A particle in a polyiamond of 21 triangles

·· ·· ·· ▲A ▼B ▲C ·· ··
·· ▼D ▲E ▼F ▲G ▼H ▲I ▼J
▼K ▲L ▼M ▲N ▼O ▲P ▼Q ··
·· ·· ▲R ▼S ·· ▼T ▲U ··

These equilateral triangles of side 1 are joined along their common edges. Bound the lowest eigenvalue λ₁ of the continuum −∇² with hard walls. How fast do the bounds converge?

Bounds are rounded outwards (lower ones down, upper ones up), and the tabulated levels μ are rounded down. Gaps and errors come from the printed numbers.

The area is 21√3/4, so Faber–Krahn gives λ₁ ≥ 1.998. Along the three lattice directions, chord lengths ℓ are at most (4, 4, 4) in G and O; (4, 4, 3) in F, H, N and P; (4, 3, 3) in E, I, M and Q. Each chord costs at least π²/ℓ², |∇ψ|² is 2/3 of the three squared derivatives' sum, and no triangle, listed or not, has a smaller Σ1/ℓ² than the first, so λ₁ ≥ (2π²/3)(1/16 + 1/16 + 1/16) ≥ 1.233.

Crouzeix–Raviart functions are linear on each triangle and match only at edge midpoints. Their lowest level μ obeys μu = 16u − 4s, where s sums u over the other edges of an edge's two triangles. By Collatz–Wielandt, the largest s/u for any positive u on the 23 inner edges bounds μ from below:

edge | u | s | s/u ≤
AB | 18 | 45 + 17 = 62 | 3.445
AF | 45 | 18 + 61 + 76 = 155 | 3.445
BC | 17 | 18 + 40 = 58 | 3.412
CH | 40 | 17 + 72 + 49 = 138 | 3.450
DE | 34 | 61 + 56 = 117 | 3.442
EF | 61 | 45 + 34 + 56 + 76 = 211 | 3.460
EM | 56 | 34 + 61 + 37 + 61 = 193 | 3.447
FG | 76 | 45 + 61 + 72 + 84 = 262 | 3.448
GH | 72 | 40 + 76 + 84 + 49 = 249 | 3.459
GO | 84 | 76 + 72 + 74 + 67 = 289 | 3.441
HI | 49 | 40 + 72 + 24 + 33 = 169 | 3.449
IJ | 24 | 49 + 33 = 82 | 3.417
IQ | 33 | 49 + 24 + 39 = 112 | 3.394
KL | 11 | 37 | 3.364
LM | 37 | 56 + 11 + 61 = 128 | 3.460
MN | 61 | 56 + 37 + 74 + 43 = 210 | 3.443
NO | 74 | 84 + 61 + 43 + 67 = 255 | 3.446
NS | 43 | 61 + 74 + 13 = 148 | 3.442
OP | 67 | 84 + 74 + 39 + 34 = 231 | 3.448
PQ | 39 | 33 + 67 + 34 = 134 | 3.436
PT | 34 | 67 + 39 + 10 = 116 | 3.412
RS | 13 | 43 | 3.308
TU | 10 | 34 | 3.400

So μ ≥ 16 − 4×128/37 = 80/37, from LM. Liu's bound 1/λ₁ ≤ 1/μ + (0.1893h)² allows for what such functions miss on triangles of side h. With h = 1 it gives λ₁ ≥ 2.006. From above, take a continuous piecewise linear ψ with these values on the lattice with h = 1/2, where dots lie on the wall:

                 ·   ·   ·
               ·   6   6   ·
     ·   ·   ·  10  14  10   ·   ·   ·
       ·   4  12  18  18  11   4   ·
 ·   ·   ·  10  17  19  16   8   ·
   ·   1   4  10  13  12   8   ·
     ·   ·   ·   5   ·   4   ·
           ·   1   ·   ·   1   ·
         ·   ·   ·       ·   ·   ·

With Σψ² = 3020 and Σψψ′ = 7411 over neighbouring pairs, λ₁ ≤ 32(9060 − 7411)/(9060 + 7411) ≤ 3.204. On finer meshes, the same two methods give:

h | edges | μ | lower | upper | gap/upper | time
1/2 | 109 | 2.5976 | 2.5385 | 3.1964 | 21% | 10 ms
1/4 | 470 | 2.74775 | 2.7309 | 2.9648 | 7.9% | 20 ms
1/8 | 1948 | 2.806176 | 2.80177 | 2.88911 | 3.0% | 50 ms
1/16 | 7928 | 2.82920 | 2.82808 | 2.86209 | 1.2% | 0.4 s (also bounding λ₂ to λ₅)

Given λ₂ ≥ 6.34 from the last mesh, Lehmann–Goerisch with 2517 quartic functions narrows this to 2.84493 ≤ λ₁ ≤ 2.84507.

Against λ₁ ≈ 2.84500, halving h divides the lower bound's error by 2.69, 2.64 and 2.55 in turn, and the upper bound's by 2.93, 2.72 and 2.58. The widest corners are 300°, where ψ grows as r^(3/5), so the factor should tend to 2^(6/5) = 2.30 rather than 4.